Local-energy lower bounds in the M = 0⁺ sector of a two-dimensional trion X⁻ with masses 1.5 : 1 : 1

Particles 1 and 2 are electrons from different bands, with masses 1.5 and 1, and 3 is a hole of mass 1. They move in a continuous plane with parabolic bands and 1/r potentials. With ħ = e²/ε = 1,
H = p₁²/3 + p₂²/2 + p₃²/2 − 1/r₁ − 1/r₂ + 1/r₁₂,
where r₁ and r₂ are measured from particle 3 and p₃ = −p₁ − p₂.
The M = 0⁺ sector has angular momentum 0 and even parity under reflection. Its continuum starts at E∞ = −1.2, the 1s energy of the exciton (1, 3), whose reduced mass is 0.6. Bound the bottom E₁ of its spectrum from below without knowing any higher level, with gaps relative to |E∞|.

Bounds and the final range are rounded outwards (lower ends down, upper ends up). Gaps come from the printed numbers.

Barta's inequality. Take φ = exp(−S), which needn't be normalizable. Writing ψ = φf gives ⟨H⟩ = ∫ |φ|² Σᵢ|∇ᵢf|²/(2mᵢ) + ⟨Hφ/φ⟩, so E₁ is at least the infimum of the local energy Hφ/φ = V + Σᵢ(ΔᵢS − |∇ᵢS|²)/(2mᵢ). The poles of the potential V cancel if S's slope in each distance is exactly that pair's reduced mass times its attraction, divided by ½ (in a plane), here 0.6 × 1/0.5, 0.5 × 1/0.5 and −0.6 × 1/0.5. That gives S₀ = 1.2r₁ + r₂ − 1.2r₁₂ and, with θᵢ the angle at particle i,
Hφ/φ = −3.4 + 0.96 cos θ₁ + 1.2 cos θ₂ − 1.2 cos θ₃.
This is least on a straight line, since a stationary triangle would need all three cosines' coefficients to share a strict sign. With particle 1, 2 or 3 in the middle it is −4.36, −4.84 or −0.04, so E₁ ≥ −4.84. Dropping the repulsion and p₃² gives −5, which is worse. From above, 126 Hylleraas terms give E₁ ≤ −1.2594.

Cubic corrections. Take S = S₀ + P/(ℓ² + r₁² + r₂²) with ℓ = 2, where the cubic P leaves those slopes unchanged wherever two particles meet. Hφ/φ is concave in P, so the best P solves a convex problem. Its terms were dropped one at a time, always the one least missed on a sample of triangles. The table admits them in the reverse order, and gives the best bound so far:
term added | E₁ ≥ | gap/|E∞|
r₁₂² | −4.84 | 3.0
r₁(r₂² − r₁₂²) | −4.37 | 2.6
r₂(r₁² − r₁₂²) | −3.26 | 1.7
r₂³ | −3.2 | 1.6
r₁³ | −3.14 | 1.6
r₁₂³ | −3.01 | 1.5
[r₁r₂(r₁ + r₂ − r₁₂) + r₁₂(r₁² + r₂²)/2] | −2.74 | 1.2
r₂² | −2.68 | 1.2
r₁² | −2.63 | 1.1
r₁₂(r₁² − r₂²) | −2.63 | 1.1
With all the terms, ℓ = 0.3 gives −3.48, ℓ = 0.7 gives −2.99 and ℓ = 5 gives −3.35.

Certificates. Clearing denominators turns Hφ/φ − E into a polynomial of degree 11, and its Bernstein coefficients are checked to be nonnegative on boxes of size and shape that cover all triangles, however large. With P's coefficients rounded, which can cost a little,
P = 2.1r₁₂² − 0.61r₁(r₂² − r₁₂²) − 0.39r₂(r₁² − r₁₂²) proves E₁ ≥ −3.3;
P = 2.2r₁₂² − 0.15r₂³ − 0.35r₁(r₂² − r₁₂²) − 0.53r₂(r₁² − r₁₂²) proves E₁ ≥ −3.2;
P = 0.417r₂² + 2.56r₁₂² − r₁³ − 1.04r₂³ − 0.927r₁₂³ − 1.33r₁(r₂² − r₁₂²) − 1.27r₂(r₁² − r₁₂²) + 1.57[r₁r₂(r₁ + r₂ − r₁₂) + r₁₂(r₁² + r₂²)/2] proves E₁ ≥ −2.69. On a few triangles, the local energy of S₀ compares as follows with that for the last P, whose three parts use the unrounded slopes:
r₁, r₂, r₁₂ | Hφ/φ for S₀ | S's three slopes | V | terms linear in S | quadratic term | Hφ/φ
0.7, 1.4, 0.7 | −4.4 | 1.09, 0.498, −0.208 | −0.7 | 1.6 | −1.9 | −1.0
0.7, 1.4, 2.1 | −0.04 | 1.23, 0.638, 0.389 | −1.7 | 1.2 | −1.6 | −2.1
0.7, 3.5, 2.8 | −4.4 | 1.15, −0.245, 0.520 | −1.3571 | 1.3064 | −0.5845 | −0.6352
1.4, 0.7, 0.7 | −4.8 | 0.602, 0.987, −0.199 | −0.7 | 1.9 | −2.0 | −0.8
1.4, 7, 7 | −2.2 | 1.31, −0.199, 0.159 | −0.7 | 0.6 | −1.4 | −1.5
2.1, 2.8, 3.5 | −1.9 | 0.696, 0.0364, 0.565 | −0.55 | −0.34 | −0.85 | −1.74
3.5, 1.4, 2.8 | −3.7 | −0.00996, 0.916, 0.558 | −0.64 | 0.72 | −0.93 | −0.85
4.2, 5.6, 7 | −1.9 | 0.777, −0.00954, 0.288 | −0.3 | −0.2 | −0.7 | −1.2

What holds the cubic bound down at ℓ = 2. The dual optimum (uncertified) is a distribution over the triangles where Hφ/φ is least. Each row merges nearby triangles and shows the heaviest:
weight | r₁, r₂, r₁₂
39% | 0.428, 0.428, ≈ 0 (flat)
35% | 1.32, 1.47, 2.55
8% | infinitely large, as 1.00 : 1.00 : ≈ 0 (flat)
7% | infinitely large, as 1.00 : ≈ 0 : 1.00 (flat)
6% | infinitely large, as ≈ 0 : 1.00 : 1.00 (flat)
4% | 1.32, ≈ 0, 1.32 (flat)
1% | all others

Higher degrees. Take S = S₀ + P/(ℓ² + r₁² + r₂²)ⁿ, with P of degree 2n + 1 and ℓ from a coarse scan:
n | coefficients | ℓ | E₁ ≥ | gap/|E∞| | seconds
1 | 10 | 2 | −2.63 | 1.1 | 0.5
2 | 40 | 2 | −1.512 | 0.21 | 2
3 | 98 | 1 | −1.3229 | 0.053 | 20
So −1.3229 ≤ E₁ ≤ −1.2594. The binding energy lies between 0.0594 and 0.1229.